Lower bounds from spin-reflection positivity for an acyclic C₁₂H₁₄ hydrocarbon in the Pariser–Parr–Pople model

The molecule is C₁₂H₁₄, with the SMILES C=CC(=C)C=C(C=C)C(=C)C=C. Its 12 carbons, numbered in that order, have one π orbital each, and the 11 bonds are 1–2–3–4, 5–6–7–8, 9–10, 11–12, 3–5, 6–9 and 9–11. The Hamiltonian is H = −Σ tᵢⱼhᵢⱼ + U Σ nᵢ↑nᵢ↓ + Σ Vᵢⱼ(nᵢ − 1)(nⱼ − 1), where hᵢⱼ = Σσ (c†ᵢσ cⱼσ + h.c.) hops along a bond. The hopping tᵢⱼ is 2.2 eV on 2–3, 3–5, 6–7, 6–9 and 9–11, and 2.6 eV on the other bonds, with U = 11.26 eV. The geometry is idealized as flat, with bonds of 1.4 Å and 120° angles; 1–2–3–5, 2–3–5–6, 3–5–6–9, 5–6–7–8, 5–6–9–10 and 6–9–11–12 are trans. The last sum has each pair of atoms once. At r Å apart, Vᵢⱼ is Ohno's form U/√(1 + (Ur/14.4)²) rounded to 0.01 eV, which at the shortest distances gives 7.59 eV at 1.40 Å, 5.25 eV at 2.425 Å and 4.68 eV at 2.80 Å.

E(M) is the lowest energy of this finite lattice model with 12 π electrons and Sᶻ = M, that is, with total spin at least M. We certify these energies and the spin gap.

Bounds are rounded outwards (lower ones down, upper ones up), unless marked ≈. Differences and percentages come from the printed numbers, and errors marked < are rounded up.

Atoms 1, 3, 6, 8, 10 and 11 form one sublattice, against six in the other, and we start from half the difference, M = 0. Exchange particles and holes for the down spins, with a sign on one sublattice. A state becomes a 924×924 matrix W, indexed by the occupations a of six up electrons and b of six down holes. H acts as L(W) = TW + WT + D∘W, where T is the spinless hopping, ∘ multiplies entries, and D(a, b) = ½Σᵢⱼ Vᵢⱼ(aᵢ − bᵢ)(aⱼ − bⱼ) with Vᵢᵢ = 11.26 eV. Moving one electron from atom 1 to 2 costs D = 11.26 − 7.59 = 3.67 eV. The matrix V has no eigenvalue below 1.75 eV, so the cross term −a·Vb is minus a Gram matrix.

Replacing a Hermitian W by |W| can't raise that term and changes no other, so some lowest state has W₀ ⪰ 0 (Lieb). If W ≻ 0 and L(W) ⪰ eW, then E(0) tr(W₀W) = tr(W₀L(W)) ≥ e tr(W₀W). This matrix form of Barta's bound needs only 924×924 factorizations for 853,776 amplitudes. The Hückel levels are ±5.164, ±4.232, ±3.302, ±2.181, ±1.839 and ±1.067 eV. W = 1 has L(W) = 2T, so the lowest six give e ≈ 2×(−17.785) = −35.570 eV. The best determinant found gives −23.62776 eV and a converged Lanczos vector −25.55990 eV. Errors below are measured from the latter, as shares of the correlation energy between the two, 1.93214 eV.

The matrix exp(−βT) is a projected spin-density-wave state, and multiplying its entries by exp(−gD), a Jastrow factor, keeps it positive (β and g are in 1/eV). With tr W² = 1 and δ = 10⁻⁷ added to the diagonal, the largest e and the Rayleigh quotient bracket E(0) (a dash is below −100):

β | g = 0 | g = 0.02 | g = 0.05 | g = 0.07 | g = 0.1
0.3 | [−33.9, −22.1] | [−27.9, −21.8] | [−27.4, −21.1] | [−27.7, −20.6] | [−28.3, −19.6]
0.5 | [–, −23.9] | [−72, −24.2] | [−28.8, −24.3] | [−26.38, −24.1] | [−27.2, −23.6]
0.7 | [–, −24.0] | [–, −24.60] | [−46, −25.07] | [−28.9, −25.15] | [−27.3, −24.97]
1.5 | [–, −23.5] | [–, −24.3] | [−75, −25.06] | [−55, −25.33] | [−40, −25.41]
3 | [–, −23.4] | [–, −24.2] | [–, −24.99] | [−93, −25.28] | [−84, −25.38]
10 | [–, −23.4] | [–, −24.2] | [–, −24.99] | [–, −25.28] | [–, −25.38]

The best lower bound here, at β = 0.5 and g = 0.07, errs by 42%, and the best upper bound, at β = 1.5 and g = 0.1, by 7.8%. The latter state's own lower bound is worse than that of W = 1. Lanczos vectors grown from W = 1 needn't be positive, so δ is tuned for their lower bounds.

steps | least eigenvalue of W | δ | E(0) ≥ | error | E(0) ≤ | error
4 | −0.04 | 0.1 | −30.37 | 249% | −19.304 | 324%
8 | −0.02 | 0.1 | −26.99 | 74% | −24.806 | 39%
12 | −0.007 | 0.1 | −28.82 | 169% | −25.538 | 1.1%
16 | −8×10⁻⁴ | 0.01 | −28.60 | 157% | −25.55900 | 0.047%
24 | −10⁻⁵ | 10⁻⁴ | −25.69 | 6.7% | −25.55990 | <0.0006%

After 81 Lanczos steps, W's eigenvalues begin 0.911, 0.214, 0.162, 0.156 and 0.145, and 80 of the 924 are below 10⁻⁷. With δ = 10⁻⁹ it proves −25.55991 ≤ E(0) ≤ −25.55990 eV, in 6.3 s. Other sectors go the same way.

M | size of W | free electrons | E(M) ≥ | E(M) ≤ | E(M) − E(M − 1)
0 | 924 | −35.570 | −25.5600 | −25.5599 | –
1 | 792 | −33.436 | −23.6649 | −23.6648 | [1.8950, 1.8952]
2 | 495 | −29.758 | −20.7978 | −20.7977 | [2.8670, 2.8672]
3 | 220 | −25.396 | −17.6361 | −17.6360 | [3.1616, 3.1618]
4 | 66 | −18.792 | −12.9603 | −12.9602 | [4.6757, 4.6759]
5 | 12 | −10.328 | −6.9554 | −6.9553 | [6.0048, 6.0050]
6 | 1 | 0.000 | 0.0000 | 0.0000 | [6.9553, 6.9554]

So the ground state is a singlet, and the lowest state of higher spin is 1.8950 to 1.8952 eV above it, against 2.134 eV for free electrons.